Order of two Bloch levels at X in a tetragonal lattice with space group P4₂mc

A particle in the infinite continuum has H = −∇² + V, with

V = −0.1 C₁ + 0.1 C₂ − 0.1 C₃
C₁ = cos x + cos y
C₂ = cos x cos z − cos y cos z
C₃ = cos 2x sin z − cos 2y sin z

The coordinates are the phases bᵢ·r of the cell's reciprocal basis, so ∇² = ∂x² + ∂y² + 1.5∂z², with energies in units of ħ²b₁²/2m. Reciprocal vectors G = (h, j, l) have integer entries, and |G|² = h² + j² + 1.5l².

At Bloch vector k = (1/2, 0, 0), sector A is even under (x, y, z) → (−x, y, z) and (−x, −y, z). Sector B is odd under (−x, y, z) and (−x, −y, z). Bound their lowest levels, E_A and E_B, and Δ = E_B − E_A.

Bounds are rounded outwards (lower ones down, upper ones up), and each term in a sum's upper bound is rounded up. Percentages and bounds on Δ come from the printed numbers.

Term by term V ≥ −(0.1×2 + 0.1×2 + 0.1×2) = −0.6, and subdividing the cell proves V ≥ v = −0.329.

Sector A has symmetrized waves of kinetic energy 0.25, 1.25, 1.75, …, of which nine are needed.

function | kinetic energy t | mean square
f₁ = cos(x/2) | 0.25 | 1/2
f₂ = cos(x/2) cos y | 1.25 | 1/4
f₃ = cos(x/2) cos z | 1.75 | 1/4
f₄ = cos(3x/2) | 2.25 | 1/2
f₅ = cos(x/2) cos y cos z | 2.75 | 1/8
f₆ = cos(3x/2) cos z | 3.75 | 1/4
f₇ = cos(3x/2) sin z | 3.75 | 1/4
f₈ = cos(x/2) cos 2y sin z | 5.75 | 1/8
f₉ = cos(5x/2) sin z | 7.75 | 1/4

C₁f₁ = (1/2) f₁ + f₂ + (1/2) f₄
C₂f₁ = (1/2) f₃ − f₅ + (1/2) f₆
C₃f₁ = (1/2) f₇ − f₈ + (1/2) f₉
Vf₁ = −0.05 f₁ − 0.1 f₂ + 0.05 f₃ − 0.05 f₄ − 0.1 f₅ + 0.05 f₆ − 0.05 f₇ + 0.1 f₈ − 0.05 f₉

So f₁ has energy θ = 0.25 − 0.05 = 0.2, and squared couplings (after normalization) w₂ = 0.1²/2 = 0.005, w₃ = 0.05²/2 = 0.00125, w₄ = 0.05² = 0.0025, w₅ = 0.1²/4 = 0.0025, w₆ = 0.05²/2 = 0.00125, w₇ = 0.05²/2 = 0.00125, w₈ = 0.1²/4 = 0.0025 and w₉ = 0.05²/2 = 0.00125. Orthogonal to f₁, H ≥ t + v ≥ 1.25 − 0.329 = 0.921. By the Schur complement, any E below 0.921 with Σ w/(t + v − E) ≤ θ − E is a lower bound. At E = 0.187 the sum is 0.005/0.734 + 0.00125/1.234 + 0.0025/1.734 + 0.0025/2.234 + 0.0025/3.234 + 0.0025/5.234 + 0.00125/7.234 ≤ 0.0069 + 0.0011 + 0.0015 + 0.0012 + 0.0008 + 0.0005 + 0.0002 = 0.0122, and θ − E = 0.013, so E_A ≥ 0.187. Temple's inequality, with variance Σw = 0.0175 and the second level at least 0.921, gives 0.2 − 0.0175/0.721 ≥ 0.175. V averages −0.05 in f₂, so f₁ + u f₂ has energy (0.2 − 0.1 u + 0.6 u²)/(1 + 0.5 u²), and u = 0.1 gives E_A ≤ 0.196.

Sector B starts at t = 0.25, 1.25, 1.75, …, of which nine are needed.

function | t | mean square
g₁ = sin(x/2) | 0.25 | 1/2
g₂ = sin(x/2) cos y | 1.25 | 1/4
g₃ = sin(x/2) cos z | 1.75 | 1/4
g₄ = sin(3x/2) | 2.25 | 1/2
g₅ = sin(x/2) cos y cos z | 2.75 | 1/8
g₆ = sin(3x/2) sin z | 3.75 | 1/4
g₇ = sin(3x/2) cos z | 3.75 | 1/4
g₈ = sin(x/2) cos 2y sin z | 5.75 | 1/8
g₉ = sin(5x/2) sin z | 7.75 | 1/4

C₁g₁ = −(1/2) g₁ + g₂ + (1/2) g₄
C₂g₁ = −(1/2) g₃ − g₅ + (1/2) g₇
C₃g₁ = −(1/2) g₆ − g₈ + (1/2) g₉
Vg₁ = 0.05 g₁ − 0.1 g₂ − 0.05 g₃ − 0.05 g₄ − 0.1 g₅ + 0.05 g₆ + 0.05 g₇ + 0.1 g₈ − 0.05 g₉

Here θ = 0.25 + 0.05 = 0.3, and w₂ = 0.1²/2 = 0.005, w₃ = 0.05²/2 = 0.00125, w₄ = 0.05² = 0.0025, w₅ = 0.1²/4 = 0.0025, w₆ = 0.05²/2 = 0.00125, w₇ = 0.05²/2 = 0.00125, w₈ = 0.1²/4 = 0.0025 and w₉ = 0.05²/2 = 0.00125. E must stay below 1.25 − 0.329 = 0.921. At E = 0.286 the sum is 0.005/0.635 + 0.00125/1.135 + 0.0025/1.635 + 0.0025/2.135 + 0.0025/3.135 + 0.0025/5.135 + 0.00125/7.135 ≤ 0.0079 + 0.0012 + 0.0016 + 0.0012 + 0.0008 + 0.0005 + 0.0002 = 0.0134, and θ − E = 0.014, so E_B ≥ 0.286. Temple's inequality, with variance Σw = 0.0175, gives 0.3 − 0.0175/0.621 ≥ 0.271. V averages 0.05 in g₂, so g₁ + u g₂ has energy (0.3 − 0.1 u + 0.65 u²)/(1 + 0.5 u²), and u = 0.1 gives E_B ≤ 0.296.

So far 0.09 ≤ Δ ≤ 0.109, which already puts A lower. Now let P project on a sector's n functions of least kinetic energy, listed above or not. Ritz's upper bound ignores the rest. Schur's lower bound keeps the couplings to them, but lowers V to −0.329 among them. Aronszajn's lowers W = V + 0.329 ≥ 0 to WP(PWP)⁻¹PW, and also bounds the second level, which Temple's inequality needs.

sector | n | Ritz (upper) | Schur | Aronszajn | Temple | (upper − best lower)/splitting | time
A | 1 | 0.200 | 0.188 | 0.188 | 0.176 | 12% | 4 ms
A | 4 | 0.1944 | 0.1904 | 0.1905 | 0.1833 | 3.9% | 4 ms
A | 10 | 0.19154 | 0.19087 | 0.19087 | 0.18772 | 0.67% | 4 ms
A | 22 | 0.19108 | 0.19089 | 0.19089 | 0.18978 | 0.19% | 6 ms
A | 51 | 0.19090566 | 0.19090550 | 0.19090550 | 0.19090341 | 0.00016% | 11 ms
B | 1 | 0.300 | 0.286 | 0.287 | 0.272 | 13% | 4 ms
B | 4 | 0.2941 | 0.2897 | 0.2897 | 0.2825 | 4.4% | 4 ms
B | 10 | 0.29093 | 0.29025 | 0.29026 | 0.28717 | 0.67% | 5 ms
B | 22 | 0.29047 | 0.29029 | 0.29029 | 0.28923 | 0.18% | 6 ms
B | 51 | 0.29030072 | 0.29030054 | 0.29030054 | 0.29029830 | 0.00018% | 11 ms

Hence 0.09939488 ≤ Δ ≤ 0.09939522, and A is lower. Among all the levels at this k (uncertified), E_A is band 1 and E_B is band 2.

First-order perturbation theory gives Δ = 0.1. Second order gives 0.2 − 0.005/1 − 0.00125/1.5 − 0.0025/2 − 0.0025/2.5 − 0.0025/3.5 − 0.0025/5.5 − 0.00125/7.5 ≈ 0.19058 for A, which is provably too low, by about 0.33% of |Δ|. For B it gives 0.3 − 0.005/1 − 0.00125/1.5 − 0.0025/2 − 0.0025/2.5 − 0.0025/3.5 − 0.0025/5.5 − 0.00125/7.5 ≈ 0.29058, which is provably too high, by about 0.28% of |Δ|.

Against E_B ≈ 0.2903005 (from a more precise calculation), at n = 10 the Ritz value, 0.2909282, is 0.0006277 too high and the Schur bound, 0.2902595, is 0.0000410 too low. The omitted part of the state has mean kinetic energy 6.1 and mean potential 0.03 (uncertified), where the bound assumes −0.329. Giving every omitted function the least of their kinetic energies, 4.25, makes the Schur bound 0.2898903, which multiplies its error by 10. Using the floor −0.6 instead makes the Schur bound 0.2902249, which multiplies its error by 1.8.